Bosons with attraction between neighbours on the zigzag chain at filling 1

Each site of the infinite zigzag chain (short bonds join i to i + 1, and long bonds i to i + 2) holds any number of bosons, n = b†b. A site has 2 short bonds and 2 long bonds.
H = −Σ_short K_ij − ¼ Σ_long K_ij − Σ_short n_i n_j − ¼ Σ_long n_i n_j + Σ u_i, with K_ij = b_i†b_j + h.c. and u = 5n(n − 1).
Bound e, the lowest energy per site at mean density ⟨n⟩ = 1.

Bounds and percentage ranges are rounded outwards (lower ends down, upper ends up). Gaps and other percentages come from the printed numbers.

Anderson's bound writes H as a sum of overlapping cluster Hamiltonians h, each at least its lowest level. Single bonds need no chemical potential here. Each h conserves N = Σ n, so small N can be diagonalized (levels at or near the minimum are rounded down, to certified floors). For the tail of large N, h is bounded by a sum of one-site floors, since ±K_ij ≤ n_i + n_j, and 2n_i n_j ≤ n_i² + n_j².
A short bond has h = −K₁₂ − n₁n₂ + 0.4(u₁ + u₂). On |1, 1⟩, |2, 0⟩ (symmetrized) it is [−1, −2; −2, 4]. For N = 0…2 the lowest levels are 0, −1, −1.7016. For whole n the floor is 1.5n² − 3n ≥ 1.5n − 3 on each end, so h ≥ 1.5N − 6, which is at least −1.5 from N = 3 on.
A long bond has 1/4 times the h of a short bond.
So e ≥ −1.7016 − 0.4254 ≥ −2.127.

Trial states bound e from above. The best Gutzwiller product of one-site states that was found has probabilities P(0), P(1), … ≈ 0.090, 0.821, 0.088, 0.001, <0.001, … with |⟨b⟩| = 0.67. From its unrounded amplitudes, on-site energy 0.91637, neighbours' interaction −1.25 and hopping −1.12335 give e ≤ −1.456. Products of clusters of 2 sites, holding 1/2 of the short bonds, give −1.519. A pair gas starts from n = 1 everywhere, with energy −1.25. Exciting a bond to (|2, 0⟩ + |0, 2⟩)/√2 costs Δ = 11 and 41/4, with matrix element τ = 2 and 1/2 on short and long bonds. Let ψ be the square root of a distribution that excites disjoint bonds with weight y² each, y = 0.17 and 0.043. As ψ ≥ 0 and no off-diagonal element of H is positive, other hops can be dropped, and a bond that is excited with probability w adds at most w(Δ − 2τ/y). The monomer–dimer recursion gives w ≥ 0.02644 and 0.001648. With 1 and 1 bonds per site that adds at most −0.352, so e ≤ −1.602. Matrix-product states of bond dimension 2, 4, 8 and 12 give −1.548, −1.721, −1.724 and −1.724.

In the table, a cluster's bonds first have equal weights within a class, each with its share of its ends. Then each u, n, K_ij and n_i n_j gets its own weight. The chemical potential is optimized for every entry. Sectors up to the listed N (lower for a row's smaller clusters) are certified one by one, on symmetric states, which hold the lowest level by Perron–Frobenius. A star is all the bonds at one site. A double star is a bond and every bond that touches it. A star's rim is the bonds among its tips. 'With all neighbours' adds every adjacent site, and all bonds among them. An asterisk means that the tail's floor is reached, so a higher N could do better. Gaps from the reweighted bounds to −1.724 are relative to T = 1.04, the size of the hopping energy in the matrix-product state.
clusters | sites | N ≤ | states in the largest sector | e ≥ (equal) | e ≥ (reweighted) | gap | seconds
bonds | 2, 2 | 24 | 13 | −2.127 | −2.127 | 39% | 0.1
triangles | 3 | 6 | 16 | −1.929 | −1.925 | 19% | 0.06
two triangles on one bond | 4 | 8 | 85 | −1.848 | −1.826 | 9.8% | 0.1
stars | 5 | 19 | 2640 | −1.827 | −1.792 | 6.5% | 3
stars with their rims | 5 | 11 | 693 | −1.811 | −1.780 | 5.4% | 0.9
6 consecutive sites | 6 | 17 | 13167 | −1.792 | −1.757 | 3.2% | 8
double stars | 6, 7 | 19 | 88660 | −1.789 | −1.746* | 2.1% | 110
triangles with all neighbours | 7 | 19 | 88660 | −1.780 | −1.745 | 2.0% | 100
bonds with all neighbours | 6, 7 | 19 | 88660 | −1.785 | −1.745* | 2.0% | 96
8 consecutive sites | 8 | 17 | 173052 | −1.772 | −1.739* | 1.4% | 180

For the 8 consecutive sites, leaving the weights of n, of u or of the bonds unoptimized gives −1.742, −1.763 or −1.765. With all weights free, also making equivalent sites agree on every P(n) up to n = 4 gives −1.738. Thus −1.738 ≤ e ≤ −1.724, and the Gutzwiller bound is too high by 25% to 28% of T.

With the hopping scaled by s, using reweighted stars with their rims:
s | e ≥ | Gutzwiller e ≤ | its largest |⟨b⟩|
1/4 | −1.277 (limited by the tail) | −1.250 | 0
1/2 | −1.363 | −1.250 | 0
3/4 | −1.527 | −1.261 | 0.37
5/4 | −2.119 | −1.791 | 0.78
3/2 | −2.528 | −2.199 | 0.83
2 | −3.478 | −3.139 | 0.89
As e is concave in s, the true hopping energy at s = 1 is at least (−2.119 + 1.724)/0.25 = −1.58 and at most (−1.724 + 1.527)/0.25 = −0.788.